Free energy of the general five-state clock model on the square lattice with two types of bond

The infinite square lattice has a site at each integer (x,y). Sites that differ by (1,0) share a bond of type 1, and those that differ by (0,1) share a bond of type 2. Each site has an arrow at 0 to 4 times 72°. δᵢⱼ is 1 for parallel arrows, aᵢⱼ is 1 for arrows 72° apart, and both are otherwise 0. The Boltzmann weight has a factor (1/6)^δᵢⱼ for each bond of type 1, (3/2)^δᵢⱼ for each bond of type 2 and (3/4)^aᵢⱼ for each bond. Bound κ = lim Z^(1/N), where Z sums these weights on a rectangle of N sites with free boundaries. The free energy per site is −kT ln κ.

Bounds are rounded outwards (lower ones down, upper ones up), and the gaps between them come from the printed numbers.

Let λₙ and μₙ be the growth factors of Z per row on an open strip and on a cylinder, with rows of n sites along y. Building Z column by column instead uses a matrix S that is symmetric, because the weights are mirror symmetric. It is also positive semidefinite, by Schur's product theorem, since the matrix of weights along a bond of a row is. Rayleigh's principle for S, with half of a strip as trial vector, gives κ^(n−m) ≥ λₙ/λₘ for any m < n, and tr Sⁿ gives κⁿ ≤ μₙ (Calkin–Wilf).

Each growth factor is the top eigenvalue of a transfer matrix T. Rows equivalent under spatial symmetry, exchanging 1 with 4 and 2 with 3 or exchanging 0 with 1 and 2 with 4 form one class. Entry (i, j) sums the weights of all rows of class j that can follow one of class i.

Strip of 1, on 0 alone: λ₁ = 11/3.
Strip of 2, on 00, 01, 02: 576T = [2724 2376 2760; 2376 2397 2964; 2070 2223 3400] maps (2, 2, 2) to (15720, 15474, 15386), so 15386/2 ≤ 576λ₂ ≤ 15720/2. Numerically, λ₂ ≈ 13.467.
Cylinder of 2, joined both ways round, on 00, 01, 02: 2304T = [16344 7128 11040; 14256 7191 11856; 12420 6669 13600] maps (52, 50, 49) to (1747248, 1681806, 1645690), so 1645690/49 ≤ 2304μ₂ ≤ 1681806/50. Numerically, μ₂ ≈ 14.585.
Cylinder of 3, on 000, 001, 002, 012, 013: 18432T = [177192 226476 319968 114696 127872; 150984 207135 307632 122292 146928; 119988 173043 337760 120528 171408; 114696 183438 321408 123744 167232; 95904 165294 342816 125424 174592] maps (2, 2, 2, 2, 2) to (1932408, 1869942, 1845454, 1821036, 1808060), so 1808060/2 ≤ 18432μ₃ ≤ 1932408/2. Numerically, μ₃ ≈ 50.263.

Each eigenvalue lies between a Rayleigh quotient and the largest ratio (Tv)ᵢ/vᵢ of a positive vector (Collatz–Wielandt), and what follows uses those enclosures unrounded, or the exact values. The table takes the best m, and gives the least gap so far in ln κ over the estimated entropy, Δ ≈ 1.46 per site.
n | m | κ ≥ | κ ≤ | gap/Δ | time
2 | 1 | 3.6728 | 3.8190 | 2.7% | <0.01 s
3 | 2 | 3.6728 | 3.6905 | 0.33% | <0.01 s
4 | 3 | 3.6728 | 3.6754 | 0.048% | 0.01 s
5 | 4 | 3.67287 | 3.67327 | 0.0075% | 0.08 s
6 | 5 | 3.672875 | 3.672942 | 0.0012% | 0.5 s
7 | 6 | 3.672875 | 3.672888 | 0.00024% | 3 s
8 | 7 | 3.6728756 | 3.6728779 | 4.3×10⁻⁵% | 25 s

Strips and cylinders with rows along x give 3.672 ≤ κ ≤ 3.683 up to n = 4.

Altogether 1.30097489 ≤ ln κ ≤ 1.30097553. With all weights raised to the powers 1 ∓ 0.002, μ₈ gives κ ≤ 3.6740447 and κ ≤ 3.6717147. As ln κ is convex in that power, chords to κ ≥ 3.6728756 bound its slope, the mean log weight per site: −0.1592 ≤ ⟨ln w⟩ ≤ −0.1580. So the entropy has 1.4589 ≤ ln κ − ⟨ln w⟩ ≤ 1.4602.